The 2pσ level of MgH¹²⁺ at R = 0.4 bohr

An electron in ℝ³ has H = −½Δ − 12/r_A − 1/r_B in atomic units, with A and B fixed 0.4 apart. In ξ = (r_A+r_B)/0.4 and η = (r_B−r_A)/0.4, 2pσ has axial angular momentum m = 0, no node in ξ and one node in η. We enclose the 2pσ eigenvalue E.

Bounds are rounded outwards (lower ones down, upper ones up). Gaps and percentages come from the printed numbers, unless stated otherwise.

At R = 0 the level is the 2p state of charge 13, at −169/8. 1sσ and 2pσ never cross, so at large R they end at −72 (n = 1 on A) and −18 (n = 2 on A), 2pσ with parabolic numbers n₁ = 0, n₂ = 1.

With E = −(25/2)p², 2r_Ar_B(H−E) splits into
X = −∂(ξ²−1)∂ + p²(ξ²−1) − 5.2ξ on ξ > 1 and Y = −∂(1−η²)∂ + p²(1−η²) − 4.4η on |η| < 1.
Let α be X's lowest eigenvalue, and β Y's second. Both grow with p, and they cancel at the p of 2pσ. So any p and λ with α ≥ λ ≥ −β prove E ≥ −(25/2)p², and the reverse inequalities prove the reverse.

For a lower bound take p = 1.315 and λ = −3.73, and put ν = 5.2/2p = 520/263 and x = 2.63(ξ−1). Expand in Laguerre functions, f = e^(−x/2) Σ cₖLₖ(x). X is the diagonal 5.26(k+1/2) − ν(ν−1) − 5.2, plus D†D with D = x d/dx + x/2 − 257/263. D†D is a sum of squares that link neighbouring k. Dropping the squares that reach k ≥ 2 can only lower X + 3.73. It leaves a diagonal tail ≥ 9.74 and this form, exact in the proof and rounded here:
−0.7721c₀² + 4.488c₁² + (0.9772c₀ + c₁)².
Gaussian elimination, here and below on the exact form, gives the pivots 0.183 (c₀), 0.265 (c₁). Each negative one counts an eigenvalue under λ, and with no negative pivot, α ≥ −3.73.

On series Σ (2l+1)uₗPₗ(η) of Legendre polynomials, Y − 3.73 has the form Σ [(2l+1)(l²+l−8.13)uₗ² + 4.4(l+1)(uₗ−uₗ₊₁)² + 1.729225(l+1)(l+2)(uₗ−uₗ₊₂)²/(2l+3)]. Dropping the squares that reach l ≥ 5 leaves a tail ≥ 21.87 and this symmetric 5×5 band matrix:
l | diagonal | to l+1 | to l+2 | pivot
0 | −2.577 | −4.4 | −1.153 | −2.58
1 | −3.115 | −8.8 | −2.075 | 4.40
2 | 15.47 | −13.2 | −2.964 | 5.37
3 | 59.97 | −17.6 | – | 8.74
4 | 127.4 | – | – | 44.4
With one negative pivot, β ≥ 3.73 and E ≥ −(25/2)(1.315)² ≥ −21.62.

For an upper bound keep every square, but set the coefficients with k ≥ 2 or l ≥ 5 to zero, which can only raise α and β. At p = 1.305, λ = −3.75 and ν = 520/261, X + 3.75 gives
−0.8171c₀² + 4.403c₁² + (0.9923c₀ + c₁)² + (−0.007663c₁)²,
which is about −0.33 at (c₀, c₁) = (5, −1), so α < −3.75. Y − 3.75 gives Σ [(2l+1)(l²+l−8.15)uₗ² + 4.4(l+1)(uₗ−uₗ₊₁)² + 1.703025(l+1)(l+2)(uₗ−uₗ₊₂)²/(2l+3)]:
l | diagonal | to l+1 | to l+2 | pivot
0 | −2.615 | −4.4 | −1.135 | −2.61
1 | −3.206 | −8.8 | −2.044 | 4.20
2 | 15.30 | −13.2 | −2.919 | 4.49
3 | 63.58 | −17.6 | – | 1.58
4 | 153.8 | – | – | −359
With 2 negative pivots, β < 3.75 and E < −21.28.

Keeping N Laguerre and L Legendre terms, and tuning p, gives these bounds on E. The spreads are the distances between the two bounds on α, and on β, at the true p.
N | L | α spread | β spread | lower | upper | gap/(−E) | time
0 | 0 | – | – | −171 | none | – | 6 ms
2 | 3 | 6×10⁻⁶ | 1 | −26.7 | −20.5 | 29% | 7 ms
2 | 5 | 6×10⁻⁶ | 0.02 | −21.506 | −21.420 | 0.40% | 7 ms
2 | 7 | 6×10⁻⁶ | 1×10⁻⁵ | −21.42430 | −21.42419 | 0.00051% | 7 ms
3 | 9 | 1×10⁻⁷ | 2×10⁻⁹ | −21.42420337 | −21.42420265 | 3.4×10⁻⁶% | 7 ms
The first row, with no squares, solves 2p + 2.6/p − 6.76/p² = 7.6. With long cuts but one whole group of squares omitted, the bound is −84.3 without 4.4(1−η) (293% too low), −32.7 without p²(1−η²) (53% too low) and −25.0 without D†D (17% too low).

Uncertified, the eigenfunctions of X and Y for 2pσ have ⟨ξ⟩ = 1.540, ⟨ξ²⟩ = 2.632, ⟨η⟩ = −0.118 and ⟨η²⟩ = 0.346. So ⟨1/r_A⟩ = 5(1.540 − 0.118)/(2.632 − 0.346) = 3.11, ⟨1/r_B⟩ = 5(1.540 + 0.118)/(2.632 − 0.346) = 3.63. Their unrounded values give ⟨−½Δ⟩ = 19.5 and, by the virial theorem, dE/dR = 4.7.

Changing B's charge at R = 0.4, cuts that reach a gap of 0.01% before rounding give:
Z_B | p | N | L | E
0 | 1.2 | 2 | 7 | [−18.001, −17.999]
0.25 | 1.2 | 2 | 7 | [−18.820, −18.819]
0.5 | 1.3 | 2 | 7 | [−19.663, −19.662]
0.75 | 1.3 | 2 | 7 | [−20.531, −20.530]
1 | 1.3 | 2 | 7 | [−21.425, −21.424]
1.25 | 1.3 | 2 | 7 | [−22.345, −22.344]
1.5 | 1.4 | 2 | 7 | [−23.292, −23.291]